Ternary alloy on the half-garnet lattice: how to share the energy among clusters

The infinite half-garnet lattice has sites (3,0,−2), (2,1,0), (−2,3,0), (0,2,1), (1,0,2), (0,−2,3), repeated with periods (4,4,4), (4,−4,4) and (−4,4,4), with metric R² = x² + y² + z². Each site holds an atom X, Y or Z. An X or Y has the energy −μ, and a pair of them has V, labelled by its symmetry class and species. Z has no energy.

class | R² | example | pairs per site
1 | 6 | (2,1,0) to (0,2,1) | 2

Bound the ground-state energy per site, E₀, for (V₁_XX, V₁_YY, V₁_XY, μ_X, μ_Y) = (3, 2, 1, 4, 5), (5, 3, 3, 5, 5) and (5, 3, 1, 1, 7).

With θ and P the fractions of sites and of ordered pairs that hold those species, the energy per site is E = 2V₁_XX P₁_XX + 2V₁_YY P₁_YY + 4V₁_XY P₁_XY − μ_X θ_X − μ_Y θ_Y. If a cluster's energy ε averages to E over its symmetry images, then E₀ ≥ min ε. Equal shares divide each coefficient by the number of such terms in the cluster. Optimized shares, from a linear program, move weight between terms that are congruent under the lattice's symmetries. Consistent marginals also allow differences of congruent products that are not in H, which average to zero too. Every bound is checked exactly on all states. The clusters need not be nested, and a site's letter also stands for its value.

sites | cluster | terms in θ_X, θ_Y, P₁_XX, P₁_YY, P₁_XY | states up to symmetry
3 | a (2,1,0), b (0,2,1), c (1,0,2) | 3, 3, 3, 3, 6 | 10
4 | a (6,−5,0), b (2,1,0), c (7,−4,2), d (1,0,2) | 4, 4, 2, 2, 4 | 27
5 | a (3,0,−2), b (4,2,−1), c (2,1,0), d (0,2,1), e (1,0,2) | 5, 5, 6, 6, 12 | 81
6 | a (−2,−3,−4), b (−4,−2,−3), c (−3,−4,−2), d (2,1,0), e (0,2,1), f (1,0,2) | 6, 6, 6, 6, 12 | 138
7 | a (3,0,−2), b (4,2,−1), c (2,1,0), d (−2,3,0), e (0,2,1), f (1,0,2), g (−1,4,2) | 7, 7, 9, 9, 18 | 1134

The 3-site cluster can be checked by hand. The table below lists its states up to symmetry, with their sums of the terms in θ_X, θ_Y, P₁_XX, P₁_YY, P₁_XY, and their energies.
For (3, 2, 1, 4, 5), equal shares for (θ_X, θ_Y, P₁_XX, P₁_YY, P₁_XY) are (−4/3, −5/3, 2, 4/3, 2/3), which gives ε₁ ≥ −7/3.
For (5, 3, 3, 5, 5), equal shares are (−5/3, −5/3, 10/3, 2, 2), which gives ε₂ ≥ −5/3.
For (5, 3, 1, 1, 7), equal shares are (−1/3, −7/3, 10/3, 2, 2/3), which gives ε₃ ≥ −8/3.

abc | sums of its terms | 3ε₁ | 3ε₂ | 3ε₃
ZZZ | 0, 0, 0, 0, 0 | 0 | 0 | 0
ZZX | 1, 0, 0, 0, 0 | −4 | −5 | −1
ZZY | 0, 1, 0, 0, 0 | −5 | −5 | −7
ZXX | 2, 0, 1, 0, 0 | −2 | 0 | 8
ZXY | 1, 1, 0, 0, 1 | −7 | −4 | −6
ZYY | 0, 2, 0, 1, 0 | −6 | −4 | −8
XXX | 3, 0, 3, 0, 0 | 6 | 15 | 27
XXY | 2, 1, 1, 0, 2 | −3 | 7 | 5
XYY | 1, 2, 0, 1, 2 | −6 | 3 | −5
YYY | 0, 3, 0, 3, 0 | −3 | 3 | −3

For (3, 2, 1, 4, 5), take species Y where x ≡ 1, 3 mod 4; species X for 0; otherwise species Z (6-site cell). Its moments (θ_X, θ_Y, P₁_XX, P₁_YY, P₁_XY) are (1/3, 1/3, 0, 0, 1/6), so E₀ ≤ −7/3. The table gives a lowest state of each cluster under equal shares, and its lower bounds. Gaps, in brackets, are relative to the ordering energy (a uniformly random configuration’s energy minus this one’s), −13/9 + 7/3 = 8/9. Consistent marginals gain nothing over optimized shares on these clusters. An entry “same” repeats the bound to its left.

sites | lowest state | equal | optimized
3 | ZXY | −7/3 | same
4 | ZZYY | −5/2 (19%) | same
5 | XYZXY | −44/15 (68%) | −7/3
6 | ZXYZXY | −7/3 | same
7 | XYZXZYY | −179/63 (57%) | −7/3

So E₀ = −7/3. On 5 sites equal shares pick XYZXY, which, averaged over the cluster's symmetries, gives ⟨aˣcʸ⟩ = 0 but ⟨aʸbˣ⟩ = 1/2 (aˣ is 1 if a holds X, and otherwise 0), although these are congruent.

For (5, 3, 3, 5, 5), take species Y where z ≡ 1 mod 2; otherwise species Z (6-site cell). Its moments are (0, 1/3, 0, 0, 0), so E₀ ≤ −5/3. Gaps, in brackets, are relative to the ordering energy, −2/9 + 5/3 = 13/9. Consistent marginals gain nothing over optimized shares on these clusters.

sites | lowest state | equal | optimized
3 | ZZX | −5/3 | same
4 | ZZXX | −5/2 (58%) | same
5 | ZXZZX | −2 (23%) | −5/3
6 | ZZXZZX | −5/3 | same
7 | XYZXZXY | −47/21 (40%) | −5/3

So E₀ = −5/3. On 5 sites equal shares pick ZXZZX, which gives ⟨cˣ⟩ = 0 but ⟨aˣ⟩ = 1/2.

For (5, 3, 1, 1, 7), take species Z where y ≡ 1 mod 2; otherwise species Y (6-site cell). Its moments are (0, 2/3, 0, 1/3, 0), so E₀ ≤ −8/3. Gaps, in brackets, are relative to the ordering energy, −4/9 + 8/3 = 20/9. Consistent marginals gain nothing over optimized shares on these clusters.

sites | lowest state | equal | optimized
3 | ZYY | −8/3 | same
4 | ZZYY | −7/2 (38%) | same
5 | YYZYY | −18/5 (42%) | −8/3
6 | ZYYZYY | −8/3 | same
7 | YYZYZYY | −11/3 (45%) | −8/3

So E₀ = −8/3. On 5 sites equal shares pick YYZYY, which gives ⟨aʸcʸ⟩ = 0 but ⟨aʸbʸ⟩ = 1.

The linear programs for the two largest clusters took 0.06 s on 6 sites and 0.5 s on 7 sites.